Lehmann's and Ritz's bounds from two functions for a hindered plane rotor

(a) A plane rotor has H = −d²/dθ² + V with V = (1/10) cos θ + cos 2θ, on 2π-periodic functions and in units of its rotational constant. E₀ < E₁ < … are its levels among states even in θ. Enclose E₀ and E₁ with 2 × 2 matrices.
(b) As in (a), with V = (1/2) cos θ + cos 2θ.

Bounds, including those on roots, are rounded outwards (lower ones down, upper ones up). Percentage gaps come from the rounded numbers as printed.

(a) With c = cos θ ∈ [−1, 1], V = 2c² + c/10 − 1.

Without V, level n is n². Since
  V + 51/50 = 2c² + c/10 + 1/50 = 2(c + 1/40)² + 3/160 ≥ 0
min–max gives E₂ ≥ 4 − 51/50 = 149/50 > 29/10.

Put K = H − 29/10, and take χ₁ = 1 and χ₂ = c. Then Kχ₁ = 2c² + c/10 − 39/10 and Kχ₂ = 2c³ + c²/10 − 29c/10. Averaging over the normalized measure, ⟨cⁿ⁺²⟩/⟨cⁿ⟩ = (n + 1)/(n + 2) and odd moments vanish, so ⟨c²⟩ = 1/2, ⟨c⁴⟩ = 3/8 and ⟨c⁶⟩ = 5/16. Then
  A₁₁ = (χ₁, Kχ₁) = ⟨2c² + c/10 − 39/10⟩ = 1 − 39/10 = −29/10
  A₁₂ = (χ₁, Kχ₂) = ⟨2c³ + c²/10 − 29c/10⟩ = 1/20
  A₂₂ = (χ₂, Kχ₂) = ⟨2c⁴ + c³/10 − 29c²/10⟩ = 3/4 − 29/20 = −7/10
  B₁₁ = (Kχ₁, Kχ₁) = ⟨4c⁴ + 2c³/5 − 1559c²/100 − 39c/50 + 1521/100⟩ = 3/2 − 1559/200 + 1521/100 = 1783/200
  B₁₂ = (Kχ₁, Kχ₂) = ⟨4c⁵ + 2c⁴/5 − 1359c³/100 − 17c²/25 + 1131c/100⟩ = 3/20 − 17/50 = −19/100
  B₂₂ = (Kχ₂, Kχ₂) = ⟨4c⁶ + 2c⁵/5 − 1159c⁴/100 − 29c³/50 + 841c²/100⟩ = 5/4 − 3477/800 + 841/200 = 887/800
and the overlaps are S = [[1, 0], [0, 1/2]]. A is negative definite, with determinant 811/400.

Write E = 29/10 − s. Ritz's det(A + sS) = 0 is 200s² − 860s + 811 = 0, with roots of at least 2.903 and 1.396. Lehmann's det(B + sA) = 0 is 64880s² − 301980s + 315149 = 0, with roots of at most 3.075 and 1.58. The latter is Ritz's method for 1/K on the vectors Kχ, and gives lower bounds on E₀ and E₁, since K has no third negative level.

So −0.175 ≤ E₀ ≤ −0.003 and 1.320 ≤ E₁ ≤ 1.504, gaps of 11% and 12% of the numerical spacing. The uncertified numerical values are −0.1242 and 1.4679.

(b) With c = cos θ ∈ [−1, 1], V = 2c² + c/2 − 1.

Without V, level n is n². Since
  V + 33/32 = 2c² + c/2 + 1/32 = 2(c + 1/8)² ≥ 0
min–max gives E₂ ≥ 4 − 33/32 = 95/32 > 23/8.

Put K = H − 23/8, and take χ₁ = 1 and χ₂ = c. Then Kχ₁ = 2c² + c/2 − 31/8 and Kχ₂ = 2c³ + c²/2 − 23c/8. Averaging over the normalized measure, ⟨cⁿ⁺²⟩/⟨cⁿ⟩ = (n + 1)/(n + 2) and odd moments vanish, so ⟨c²⟩ = 1/2, ⟨c⁴⟩ = 3/8 and ⟨c⁶⟩ = 5/16. Then
  A₁₁ = (χ₁, Kχ₁) = ⟨2c² + c/2 − 31/8⟩ = 1 − 31/8 = −23/8
  A₁₂ = (χ₁, Kχ₂) = ⟨2c³ + c²/2 − 23c/8⟩ = 1/4
  A₂₂ = (χ₂, Kχ₂) = ⟨2c⁴ + c³/2 − 23c²/8⟩ = 3/4 − 23/16 = −11/16
  B₁₁ = (Kχ₁, Kχ₁) = ⟨4c⁴ + 2c³ − 61c²/4 − 31c/8 + 961/64⟩ = 3/2 − 61/8 + 961/64 = 569/64
  B₁₂ = (Kχ₁, Kχ₂) = ⟨4c⁵ + 2c⁴ − 53c³/4 − 27c²/8 + 713c/64⟩ = 3/4 − 27/16 = −15/16
  B₂₂ = (Kχ₂, Kχ₂) = ⟨4c⁶ + 2c⁵ − 45c⁴/4 − 23c³/8 + 529c²/64⟩ = 5/4 − 135/32 + 529/128 = 149/128
and the overlaps are S = [[1, 0], [0, 1/2]]. A is negative definite, with determinant 245/128.

Write E = 23/8 − s. Ritz's det(A + sS) = 0 is 64s² − 272s + 245 = 0, with roots of at least 2.954 and 1.295. Lehmann's det(B + sA) = 0 is 15680s² − 73648s + 77581 = 0, with roots of at most 3.102 and 1.596.

So −0.227 ≤ E₀ ≤ −0.079 and 1.279 ≤ E₁ ≤ 1.580, gaps of 8.8% and 18% of the numerical spacing. The uncertified numerical values are −0.1801 and 1.4932.